Ten impenetrable particles of unequal masses

Point particles of masses 2, 2, 1, 2, 1, 1, 2, 3, 2 and 6 keep that order in a hard box of length 1. H = −Σ(1/mᵢ)∂ᵢ², and ψ vanishes at every contact, so this is a billiard in a 10-simplex. Bound its ground energy E, in units of π².

Bounds are rounded outwards (lower ones down, upper ones up). Percentages come from the printed bounds.

Equal masses m are free fermions with E = 385/m, and adding mass lowers E, so 385/6 ≤ E ≤ 385.

Let s₀, …, s₁₀ be the gaps. Their product φ is positive, and its local energy Hφ/φ, whose minimum is a lower bound (Barta), is 1/(s₀s₁) + 1/(s₁s₂) + 2/(s₂s₃) + 1/(s₃s₄) + 2/(s₄s₅) + 2/(s₅s₆) + 1/(s₆s₇) + 2/(3s₇s₈) + 1/(s₈s₉) + 1/(3s₉s₁₀). Apply AM–GM with the weights (7, 4, 8, 4, 7, 7, 5, 4, 6, 4)/56. The resulting monomial is least at s = (7, 11, 12, 12, 11, 14, 12, 9, 10, 10, 4)/112, so π²E ≥ 8×56³/(4⁴·7²¹·8¹⁶·9⁹·10²⁵·11²²·12⁴⁶·14²¹·24⁴)^(1/56), or E ≥ 129.3.

Dropping the kinetic energy of every (k + 1)-th particle turns it into a wall that may stand anywhere. A block between walls costs e/length², and by Hölder the blocks together cost at least (Σ∛e)³. Unequal blocks are triangles and tetrahedra, certified by finite elements. Their e and all cube roots are rounded down.

k | frozen particles | blocks' masses and e | cost
1 | 1, 3, 5, 7, 9 | (2) 1/2; (2) 1/2; (1) 1; (3) 1/3; (6) 1/6 | (0.793 + 0.793 + 1 + 0.693 + 0.550)³ ≥ 56.13
1 | 2, 4, 6, 8, 10 | (2) 1/2; (1) 1; (1) 1; (2) 1/2; (2) 1/2 | (0.793 + 1 + 1 + 0.793 + 0.793)³ ≥ 83.97
2 | 1, 4, 7, 10 | (2, 1) 3.643; (1, 1) 5; (3, 2) 2.062 | (1.538 + 1.709 + 1.272)³ ≥ 92.28
2 | 2, 5, 8 | (2) 1/2; (1, 2) 3.643; (1, 2) 3.643; (2, 6) 1.555 | (0.793 + 1.538 + 1.538 + 1.158)³ ≥ 127.0
2 | 3, 6, 9 | (2, 2) 5/2; (2, 1) 3.643; (2, 3) 2.062; (6) 1/6 | (1.357 + 1.538 + 1.272 + 0.550)³ ≥ 104.9
3 | 1, 5, 9 | (2, 1, 2) 8.892; (1, 2, 3) 8.116; (6) 1/6 | (2.071 + 2.009 + 0.550)³ ≥ 99.25
3 | 2, 6, 10 | (2) 1/2; (1, 2, 1) 11.72; (2, 3, 2) 6.265 | (0.793 + 2.271 + 1.843)³ ≥ 118.1
3 | 3, 7 | (2, 2) 5/2; (2, 1, 1) 11.25; (3, 2, 6) 4.358 | (1.357 + 2.240 + 1.633)³ ≥ 143.0
3 | 4, 8 | (2, 2, 1) 9.163; (1, 1, 2) 11.25; (2, 6) 1.555 | (2.092 + 2.240 + 1.158)³ ≥ 165.4

Each particle moves in k of its k + 1 rows, so E ≥ 56.13 + 83.97 ≥ 140.1, E ≥ (92.28 + 127.0 + 104.9)/2 ≥ 162.0 and E ≥ (99.25 + 118.1 + 143.0 + 165.4)/3 ≥ 175.2. From above, try Πsᵃ, with a power a for each gap.

gap | adjacent Σ1/m | a | Σ(1/m)/(2a − 1) | mean s
s₀ | 1/2 | 5/4 | 1/3 | 3.5/45 = 0.078
s₁ | 1/2 + 1/2 = 1 | 3/2 | 1/2 | 4/45 = 0.089
s₂ | 1/2 + 1 = 3/2 | 7/4 | 3/5 | 4.5/45 = 0.100
s₃ | 1 + 1/2 = 3/2 | 7/4 | 3/5 | 4.5/45 = 0.100
s₄ | 1/2 + 1 = 3/2 | 7/4 | 3/5 | 4.5/45 = 0.100
s₅ | 1 + 1 = 2 | 2 | 2/3 | 5/45 = 0.111
s₆ | 1 + 1/2 = 3/2 | 7/4 | 3/5 | 4.5/45 = 0.100
s₇ | 1/2 + 1/3 = 5/6 | 3/2 | 5/12 | 4/45 = 0.089
s₈ | 1/3 + 1/2 = 5/6 | 3/2 | 5/12 | 4/45 = 0.089
s₉ | 1/2 + 1/6 = 2/3 | 5/4 | 4/9 | 3.5/45 = 0.078
s₁₀ | 1/6 | 1 | 1/6 | 3/45 = 0.067

With Σ(2a + 1) = 45 and the fourth column's sum, Dirichlet's integral gives π²E ≤ 44×43×(481/90)/4. A polynomial factor improves on it:

degree | terms | E ≤ | excess over 175.2 | time
0 | 1 | 256.2 | 46% | 7 ms
1 | 11 | 251.4 | 43% | 8 ms
2 | 66 | 235.4 | 34% | 20 ms
3 | 286 | 229.2 | 31% | 0.2 s

So 175.2 ≤ E ≤ 229.2, where the lower bound is that of k = 3. The last trial state has the mean gaps (0.072, 0.091, 0.104, 0.105, 0.105, 0.116, 0.105, 0.086, 0.085, 0.078, 0.053).